Contact forces on a line: energy bounds for AAB, AAAB, AAAAB and AAAAAB with masses 2 : 3

Particles on a continuous line, at zero total momentum, have H = Σpᵢ²/2mᵢ − Σgᵢⱼ δ(xᵢ − xⱼ), with ħ = 1, masses m_A = 2 and m_B = 3, and couplings g_AA = 1 and g_AB = 2. Like particles are bosons. Bound the bottom E of the spectrum of AAB, AAAB, AAAAB and AAAAAB, and test its stability.

Bounds given as decimals are rounded outwards (lower ones down, upper ones up), and decimal values of ε down. Percentages come from the printed numbers.

Pairs. If the kinetic energy is shared out as Σaᵢⱼpᵢⱼ², with pᵢⱼ conjugate to xᵢ − xⱼ, each attractive pair contributes at least −g²/4a. With μ the reduced mass, the naive a = 1/[2μ(N − 1)], for N particles, drops the pairs' overall motion, and Hall and Post's a = (mᵢ + mⱼ)/(2μΣm) does not. Their optimized version also mixes spectators' momenta into each pᵢⱼ (particles are numbered alphabetically). Percentages are gaps to the best upper bound, relative to its size.
For AAB, the attractive pairs AA and AB get a = (1/4, 5/24) and E ≥ −1 + 2 × (−24/5) = −53/5 (60%), or a = (2/7, 25/84) and E ≥ −7/8 + 2 × (−84/25) ≥ −7.595 (14%). With p₁₂ = (p₁ − p₂)/2 and p₁₃ = (p₁ − p₃)/2 − (5/28)p₂, the shares can be a = (0.19235, 0.33406), rounded down, and E ≥ −7.287 (9.8%).
For AAAB, the attractive pairs AA and AB get a = (1/6, 5/36) and E ≥ 3 × (−3/2) + 3 × (−36/5) = −261/10 (98%), or a = (2/9, 25/108) and E ≥ 3 × (−9/8) + 3 × (−108/25) ≥ −16.34 (24%). With p₁₂ = (p₁ − p₂)/2 and p₁₄ = (p₁ − p₄)/2 − (5/28)(p₂ + p₃), the shares can be a = (0.1627, 0.2778), rounded down, and E ≥ −15.41 (17%).
For AAAAB, the attractive pairs AA and AB get a = (1/8, 5/48) and E ≥ 6 × (−2) + 4 × (−48/5) = −252/5 (123%), or a = (2/11, 25/132) and E ≥ 6 × (−11/8) + 4 × (−132/25) ≥ −29.37 (30%). With p₁₂ = (p₁ − p₂)/2 and p₁₅ = (p₁ − p₅)/2 − (2/11)(p₂ + p₃ + p₄), the shares can be a = (0.13845, 0.23994), rounded down, and E ≥ −27.51 (22%).
For AAAAAB, the attractive pairs AA and AB get a = (1/10, 1/12) and E ≥ 10 × (−5/2) + 5 × (−12) = −85 (141%), or a = (2/13, 25/156) and E ≥ 10 × (−13/8) + 5 × (−156/25) = −949/20 (34%). With p₁₂ = (p₁ − p₂)/2 and p₁₆ = (p₁ − p₆)/2 − (2/11)(p₂ + p₃ + p₄ + p₅), the shares can be a = (0.1220, 0.2097), rounded down, and E ≥ −44.34 (26%).

Orderings. Cut space into the orderings of the particles, and split each contact's g into shares y and y′ for the two orderings that meet there. In one ordering, give the particles numbers u that step up by y from left to right. Completing the squares |∂ᵢΨ + 2mᵢuᵢΨ|², with Σmu shifted to 0, absorbs those shares and leaves the energy ε = −2[Σmu² − (Σmu)²/Σm], so E ≥ min ε. One choice is y = g/2. Another is Barta's, 2mᵢuᵢ = −∂ᵢ ln ψ for ψ = exp(−Σκᵢⱼ|xᵢ − xⱼ|) with κ = μg, and then ε is ψ's local energy. Mirror images are counted together.
For AAB, κ = 1 (AA) and 12/5 (AB).
ordering | ε for y = g/2 | 2mu from ψ | its ε
AAB | −41/7 | −17/5, −7/5, 24/5 | −361/50
ABA | −8 | −17/5, 0, 17/5 | −289/50
Halving is limited by ABA, where u = (0, 1, 2) and E ≥ −2[11 − 7²/7] = −8 (21%). Barta's choice is limited by AAB, and gives E ≥ −361/50 (8.8%).
For AAAB, κ = 1 (AA) and 12/5 (AB).
ordering | ε for y = g/2 | 2mu from ψ | its ε
AAAB | −11 | −22/5, −12/5, −2/5, 36/5 | −374/25
AABA | −15 | −22/5, −12/5, 12/5, 22/5 | −302/25
Halving is limited by AABA, where u = (0, 1/2, 3/2, 5/2) and E ≥ −2[79/4 − (21/2)²/9] = −15 (14%). Barta's choice is limited by AAAB, and gives E ≥ −374/25 (13%).
For AAAAB, κ = 1 (AA) and 12/5 (AB).
ordering | ε for y = g/2 | 2mu from ψ | its ε
AAAAB | −202/11 | −27/5, −17/5, −7/5, 3/5, 48/5 | −653/25
AAABA | −265/11 | −27/5, −17/5, −7/5, 24/5, 27/5 | −109/5
AABAA | −26 | −27/5, −17/5, 0, 17/5, 27/5 | −509/25
Halving is limited by AABAA, where u = (0, 1/2, 3/2, 5/2, 3) and E ≥ −2[151/4 − (33/2)²/11] = −26 (15%). Barta's choice is limited by AAAAB, and gives E ≥ −653/25 (16%).
For AAAAAB, κ = 1 (AA) and 12/5 (AB).
ordering | ε for y = g/2 | 2mu from ψ | its ε
AAAAAB | −370/13 | −32/5, −22/5, −12/5, −2/5, 8/5, 12 | −206/5
AAAABA | −466/13 | −32/5, −22/5, −12/5, −2/5, 36/5, 32/5 | −886/25
AAABAA | −514/13 | −32/5, −22/5, −12/5, 12/5, 22/5, 32/5 | −814/25
Halving is limited by AAABAA, where u = (0, 1/2, 1, 2, 3, 7/2) and E ≥ −2[57 − 22²/13] = −514/13 (12%). Barta's choice is limited by AAAAAB, and gives E ≥ −206/5 (17%).

Best shares. Maximizing min ε, with y + y′ ≥ g at each contact, is a convex problem, whose solution is rounded here. The last column compares its multipliers with the orderings' probabilities in the best one-term trial state, each rounded so that they add up to 1. For AAB:
ordering | y | ε | probability
AAB | 0.5, 1.089 | −6.648 | 0.614 / 0.598
ABA | 0.911, 0.911 | −6.640 | 0.386 / 0.402
So E ≥ −6.648, and with six decimals in y, E ≥ −6.6442 (0.15%, 0.05 s).
For AAAB:
ordering | y | ε | probability
AAAB | 0.5, 0.5, 1.175 | −13.23 | 0.417 / 0.395
AABA | 0.5, 1, 0.825 | −13.23 | 0.583 / 0.605
So E ≥ −13.23, and with six decimals in y, E ≥ −13.227 (0.22%, 0.01 s).
For AAAAB:
ordering | y | ε | probability
AAAAB | 0.5, 0.5, 0.5, 1.261 | −22.65 | 0.302 / 0.279
AAABA | 0.5, 0.5, 1.087, 0.739 | −22.65 | 0.450 / 0.462
AABAA | 0.5, 0.913, 0.913, 0.5 | −22.65 | 0.248 / 0.259
So E ≥ −22.65, and with six decimals in y, E ≥ −22.644 (0.21%, 0.02 s).
For AAAAAB:
ordering | y | ε | probability
AAAAAB | 0.5, 0.5, 0.5, 0.5, 1.346 | −35.41 | 0.228 / 0.216
AAAABA | 0.5, 0.5, 0.5, 1.173, 0.654 | −35.40 | 0.356 / 0.359
AAABAA | 0.5, 0.5, 1, 0.827, 0.5 | −35.40 | 0.416 / 0.425
So E ≥ −35.41, and with six decimals in y, E ≥ −35.396 (0.20%, 0.02 s).

Upper bounds. The state exp(−Σ c × gap between neighbours) is continuous if each rate c depends only on the two groups that the gap separates, and an ordering then has weight Π1/c, as does its mirror image.
For AAB, ψ has c = 17/5 (A|AB) and 24/5 (B|AA), and the weighted mean of its ε gives E ≤ −6.624. Rates (3.5, 4.7) give −6.6310, and a sum of six such terms gives −6.6342 (0.2 s).
For AAAB, ψ has c = 22/5 (A|AAB), 36/5 (B|AAA) and 34/5 (AA|AB), and the weighted mean of its ε gives E ≤ −382/29. Rates (4.5, 6.9, 6.8) give −13.194, and a sum of six such terms gives −13.198 (1.0 s).
For AAAAB, ψ has c = 27/5 (A|AAAB), 48/5 (B|AAAA), 44/5 (AA|AAB) and 51/5 (AB|AAA), and the weighted mean of its ε gives E ≤ −22.54. Rates (5.5, 9.1, 8.9, 10) give −22.586, and a sum of six such terms gives −22.596 (0.9 s).
For AAAAAB, ψ has c = 32/5 (A|AAAAB), 12 (B|AAAAA), 54/5 (AA|AAAB), 68/5 (AB|AAAA) and 66/5 (AAA|AAB), and the weighted mean of its ε gives E ≤ −1022/29. Rates (6.6, 11, 11, 13, 13) give −35.283, and a sum of six such terms gives −35.326 (2.4 s).

Result. The same method bounds the fragments, whose energies are the break-up thresholds. For AAB, −6.6442 ≤ E ≤ −6.6342. The thresholds obey E(AB) ≥ −12/5 and E(AA) ≥ −1/2, so AAB is stable by at least 4.2. For AAAB, −13.227 ≤ E ≤ −13.198. The thresholds obey E(AAB) ≥ −6.645, E(AB) + E(AA) ≥ −2.900 and E(AAA) ≥ −2.000, so AAAB is stable by at least 6.5. For AAAAB, −22.644 ≤ E ≤ −22.596. The thresholds obey E(AAAB) ≥ −13.227, E(AAB) + E(AA) ≥ −7.145, E(AAAA) ≥ −5.000 and E(AAA) + E(AB) ≥ −4.400, so AAAAB is stable by at least 9.3. For AAAAAB, −35.396 ≤ E ≤ −35.326. The thresholds obey E(AAAAB) ≥ −22.644, E(AAAB) + E(AA) ≥ −13.727, E(AAAAA) ≥ −10.000 and E(AAB) + E(AAA) ≥ −8.645, and the rest are no lower than the last, so AAAAAB is stable by at least 12.